Delsarte–Yudin bounds for 124 particles on the sphere S³ with the Riesz repulsion 1/r²

N = 124 classical particles lie on the unit sphere in ℝ⁴, and r is the chord between two. The energy E sums 1/r² over all 7626 pairs, and E₀ is its minimum.

Bounds are rounded outwards (lower ones down, upper ones up) after allowing for numerical error, which can move even a round value. Gaps come from the printed bounds, and shares of the gap are rounded so that they add up.

With t = x·y = 1 − r²/2, a pair has f(t) = 1/(2 − 2t). The zonal polynomials of S³ are P₁ = t, P₂ = (4t² − 1)/3, P₃ = 2t³ − t, P₄ = (16t⁴ − 12t² + 1)/5, P₅ = (16t⁵ − 16t³ + 3t)/3, P₆ = (64t⁶ − 80t⁴ + 24t² − 1)/7, P₇ = 16t⁷ − 24t⁵ + 10t³ − t, … By the addition theorem, each structure factor S_k = 1 + (1/62) Σ_pairs P_k(t) is a sum of squares. For h = Σ c_k P_k,
E = 7688 c₀ − 62 h(1) + Σ_pairs (f − h) + 62 Σ_(k≥1) c_k S_k,
so E₀ ≥ 7688 c₀ − 62 h(1) if h ≤ f and c₁, c₂, … ≥ 0.

Where should h touch f? The uniform moments are ⟨t^j⟩ = 0, 1/4, 0, 1/8, 0, 5/64, 0, 7/128, 0, … If S₁ to S_m vanished, a particle's 123 partners would have Σ t^j = 124⟨t^j⟩ − 1 = −1, 30, −1, 29/2, −1, 139/16, −1, 185/32, −1, … up to j = m. Rule m, the Gauss or Radau quadrature for these sums, puts w partners at each root t of a polynomial. As f's derivatives are nonnegative, its Hermite interpolant there is an h ≤ f. Each has c_k ≥ 0, and proves E₀ ≥ 62 Σ w f. The last column is the rule's own 1 + Σ w P_(m+1)(t), which no real configuration can make negative. The table skips some m, and its entries are calculated from the unrounded t and w.
m | polynomial | t (w) | f(t) | lower bound | S_(m+1)
1 | 123t + 1 | −0.008 (123) | 0.4960 | 3782 | −40
2 | (t + 1)(122t − 29) | −1 (24.43), 0.238 (98.57) | 0.2500, 0.6559 | 4387 | −44
3 | 119t² + 3t − 29 | −0.506 (60.94), 0.481 (62.06) | 0.3319, 0.9638 | 4962 | −23
4 | (t + 1)(174t² − 52t − 29) | −1 (8.65), −0.285 (68.02), 0.584 (46.33) | 0.2500, 0.3890, 1.202 | 5228 | −25
7 | 376t⁴ + 40t³ − 267t² − 15t + 21 | −0.815 (16.41), −0.329 (43.28), 0.272 (44.29), 0.765 (19.02) | 0.2755, 0.3762, 0.6870, 2.129 | 5687.3 | −10
9 | 368t⁵ + 80t⁴ − 336t³ − 48t² + 57t + 3 | −0.873 (9.52), −0.527 (28.85), −0.051 (39.42), 0.431 (31.62), 0.803 (13.58) | 0.2669, 0.3275, 0.4756, 0.8784, 2.539 | 5766.7 | −5.4
10 | (t + 1)(864t⁵ − 80t⁴ − 720t³ + 48t² + 108t − 3) | −1 (1.19), −0.789 (14.42), −0.422 (30.3), 0.028 (36.3), 0.467 (28.18), 0.810 (12.61) | 0.2500, 0.2794, 0.3516, 0.5142, 0.9376, 2.627 | 5777.35 | −2.7
11 | 528t⁶ + 336t⁵ − 520t⁴ − 280t³ + 114t² + 42t − 3 | −0.926 (4.41), −0.705 (16.26), −0.358 (29.16), 0.063 (34.02), 0.479 (26.82), 0.811 (12.34) | 0.2596, 0.2932, 0.3683, 0.5334, 0.9593, 2.651 | 5779.71 | 4.6
At m = 12, the rule has a root outside (−1, 1). Rule 11 has S₁₃ = 9.6, S₁₄ = −3.8, S₁₅ = −4.2, S₁₆ = 2.8, S₁₇ = 0.10.

For an explicit h of degree 7, round the nodes to −0.8, −0.8, −0.35, −0.35, 0.25, 0.25, 0.75, 0.75 (doubled where h is tangent). Calculated unrounded and shown to 5 decimals, f's divided differences are
order 0: 0.27778, 0.27778, 0.37037, 0.37037, 0.66667, 0.66667, 2, 2
order 1: 0.15432, 0.20576, 0.27435, 0.49383, 0.88889, 2.66667, 8
order 2: 0.11431, 0.15242, 0.3658, 0.65844, 3.55556, 10.66667
order 3: 0.08468, 0.20322, 0.48773, 2.63374, 14.22222
order 4: 0.1129, 0.27096, 1.95092, 10.53498
order 5: 0.15053, 1.08385, 7.80369
order 6: 0.60214, 4.33538
order 7: 2.40855
h = 0.27778 + 0.15432(t + 0.8) + 0.11431(t + 0.8)² + 0.08468(t + 0.8)²(t + 0.35) + 0.1129(t + 0.8)²(t + 0.35)² + 0.15053(t + 0.8)²(t + 0.35)²(t − 0.25) + 0.60214(t + 0.8)²(t + 0.35)²(t − 0.25)² + 2.40855(t + 0.8)²(t + 0.35)²(t − 0.25)²(t − 0.75)
= 0.49336 + 0.50964t + 0.67226t² + 0.42268t³ − 0.90561t⁴ − 0.10236t⁵ + 3.13111t⁶ + 2.40855t⁷
= 0.79284 + 1.21586 P₁ + 1.31573 P₂ + 1.2139 P₃ + 0.94009 P₄ + 0.65821 P₅ + 0.34247 P₆ + 0.15053 P₇.
Here f − h = (t + 0.8)²(t + 0.35)²(t − 0.25)²(t − 0.75)² f⁽⁸⁾(ξ)/40320 ≥ 0, h(1) = 6.62963 and E₀ ≥ 5684.

Rule 11 violates S₁₄ ≥ 0. Linear programs go further, with h ≤ f proved in interval arithmetic.
degree | k > 11 held at S_k ≈ 0 | nearest shells t (w) with w ≥ 0.01, uncertified | lower bound | next S_k ≤ −0.002 (k ≤ 32) | seconds
14 | 14 | 0.069 (33.4), 0.48 (26.62), 0.812 (12.31) | 5779.90 | S₁₅ = −7.2 | 0.08
15 | 14, 15 | 0.104 (28.55), 0.486 (25.75), 0.812 (12.22) | 5780.47 | S₁₆ = −5.2 | 0.08
16 | 14, 15, 16 | 0.175 (19.18), 0.494 (24.32), 0.813 (12.12) | 5781.02 | S₁₇ = −4.5 | 0.08
17 | 14, 15, 16, 17 | 0.271 (13.58), 0.506 (21.73), 0.813 (12.01) | 5781.55 | S₁₈ = −2.5 | 0.08
32 | 14, 15, 16, 17, 18, 19, 22, 23, 27, 28 | 0.343 (13.17), 0.519 (18.44), 0.814 (11.93) | 5781.87 | – | 0.1

The best of 1000 numerical descents has, numerically, 64 kinds of site, with t from −1 to 0.869. Its verified energy gives 5781.87 ≤ E₀ ≤ 5785.63. Random positions average 7626, so the correlation energy (the amount that the upper bound saves) is 1840. Relative to the correlation energy, the gap is 109% at degree 1, 76% at 2, 45% at 3, 30% at 4, 5.3% at 7, 1.0% at 9, 0.45% at 10, 0.32% at 11, 0.31% at 14, 0.28% at 15, 0.25% at 16, 0.22% at 17 and 0.20% at 32.

Of the remaining gap of 3.76, Σ (f − h) supplies 49.9% (all shares are uncertified, and from unrounded values). Here the trial's pairs are assigned to the relaxed optimum's nearest shell in t, for the first 7 of 11:
r | partners, relaxed | partners, trial | share of gap
0.611 | 11.9 | 12.18 | 46.4%
0.980 | 18.4 | 19.47 | 2.9%
1.147 | 13.2 | 12.89 | 0.2%
1.367 | 14.9 | 8.29 | under 0.1%
1.426 | 15.9 | 22.15 | under 0.1%
1.583 | 10.5 | 11.95 | under 0.1%
1.693 | 14.3 | 8.1 | under 0.1%
The S_k supply 50.1%, with 16.8% from those that the next table leaves out. Forbidding P_k at degree 32 adds the last column to the relative gap. A 0 means zero within the solvers' tolerance.
k | c_k | relaxed S_k | trial S_k | share of gap | loss
1 | 1.35 | 0 | 1.1×10⁻⁵ | under 0.1% | 179%
2 | 1.59 | 0 | 0.00025 | 0.7% | 97%
9 | 0.202 | 0 | 0.013 | 4.5% | 2.1%
10 | 0.0841 | 0 | 0.11 | 15.6% | 0.44%
11 | 0.0217 | 0 | 0.25 | 9.0% | 0.046%
12 | 0 | 7.8 | 7.5 | 0% | 0
13 | 0 | 1.7 | 1.1 | 0% | 0
14 | 0.00755 | 0 | 0.28 | 3.5% | 0.060%

No slack term can exceed the gap, so a ground state has every r ≥ 0.3 (by interval bounds on the last f − h; the trial's least is 0.512) and S₁ ≤ 3.76/(62c₁) ≤ 0.045, or |Σx| ≤ 2.4.